A strict-correlation bound on the ground state of three electrons hopping on 9 sites of a simple cubic lattice

A finite lattice model has three spin-½ electrons, at most two per site. The sites are A (1,1,0), B (2,1,0), C (3,1,0), D (0,2,0), E (1,2,0), F (2,2,0), G (2,0,1), H (1,1,1), J (2,1,1). The Coulomb pair energy 60/r is rounded to w = 60, 42, 35, 30, 27, 24, 20, 19 at squared distances r² = 1, 2, 3, 4, 5, 6, 9, 10. A pair on one site has w = 180. With n_i counting the particles on site i, the Hamiltonian is Ĥ = T + W, where W is the total repulsion and T hops with amplitude −t = −3 along the bonds AB, AE, AH, BC, BF, BJ, DE, EF, GJ, HJ. E₀ is its lowest eigenvalue.

Bounds are rounded outwards (lower ones down, upper ones up). Gaps come from the printed numbers.

The pair energies are
    A   B   C   D   E   F   G   H   J
A 180  60  30  42  60  42  35  60  42
B     180  60  27  42  60  42  42  60
C         180  19  27  42  35  27  42
D             180  60  30  20  35  24
E                 180  60  24  42  35
F                     180  27  35  42
G                         180  42  60
H                             180  60
J                                 180

Upper bounds. Without hopping, the best configuration (list of occupied sites) is CDG, with repulsion 19 + 35 + 20 = 74, so E₀ ≤ 74. A trial vector from diagonalizing 324 states of least |S_z| gives E₀ ≤ 71.758, with ⟨n⟩ = A 0.002, B 0.05, C 0.93, D 0.95, E 0.05, F 0.02, G 0.92, H 0.01, J 0.07. Gaps are relative to the 2.242 that hopping gains.

Lower bounds. For any potential u, Ĥ = (T + Σ u_i n_i) + (W − Σ u_i n_i). The first part describes free fermions, and is at least the sum of its lowest filled levels, which are rounded down here. The second is classical, and is at least its minimum over the 156 configurations.
1. Take u = 0. The filled levels sum to −2·7.852 − 4.346 = −20.050. The classical minimum is 74, at CDG. So E₀ ≥ 53.950 (gap 794%).
2. Take the mean field of the trial occupations, Σ_{j≠i} w_ij ⟨n_j⟩ + 90⟨n_i⟩, rounded and shifted: u = (7, 29, 38, 25, 11, 0, 39, 3, 26). The filled levels sum to −2·1.295 + 0.971 = −1.619. The classical minimum is 74 − 102 = −28, at CDG. So E₀ ≥ −29.619 (gap 4522%).
3. Maximize over u, which is Kohn–Sham theory with the strictly correlated functional, and round: u = (17.1, 15, 0, 0.1, 12.1, 3, 0.1, 7.1, 11.1). The filled levels sum to −2·1.123 − 0.761 = −3.007. The classical minimum is 91 − 17.2 = 73.8, at ACD (tied with BDG, CDG, CDH, CDJ, CEG and DFG). So E₀ ≥ 70.793 (gap 43%).

Before u is rounded, mixtures of the free ground states and of the classical minima share one density, A 0.01, B 0.09, C 0.71, D 0.89, E 0.11, F 0.20, G 0.85, H 0.02, J 0.11 (uncertified; rounding makes them total 2.99). The gap of 0.965 has two sources: the trial vector lies 0.858 above step 3's sum of levels and 0.107 above its classical minimum. Eight of the vector's likeliest configurations are
configuration | repulsion W | Σu | W − Σu above its minimum | probability
CDG | 19 + 35 + 20 = 74 | 0.2 | 0 | 0.806
CDJ | 19 + 42 + 24 = 85 | 11.2 | 0 | 0.063
CEG | 27 + 35 + 24 = 86 | 12.2 | 0 | 0.047
BDG | 27 + 42 + 20 = 89 | 15.2 | 0 | 0.042
DFG | 30 + 20 + 27 = 77 | 3.2 | 0 | 0.022
CDH | 19 + 27 + 35 = 81 | 7.2 | 0 | 0.0098
CEJ | 27 + 42 + 35 = 104 | 23.2 | 7 | 0.0022
BDJ | 27 + 60 + 24 = 111 | 26.2 | 11 | 0.0015

Changing the hopping, with u optimized anew and each gap relative to that hopping's gain:
t | E₀ ≥, with u = 0 | E₀ ≥, best u | E₀ ≤ | gap
1 | 67.3 | 73.7406 | 73.7578 | 7.1%
3 | 53.9 | 70.793 | 71.758 | 43%
10 | 7.1 | 39.14 | 50.82 | 50%
30 | −126.5 | −85.93 | −57.09 | 22%
100 | −594.3 | −550.63 | −508.74 | 7.2%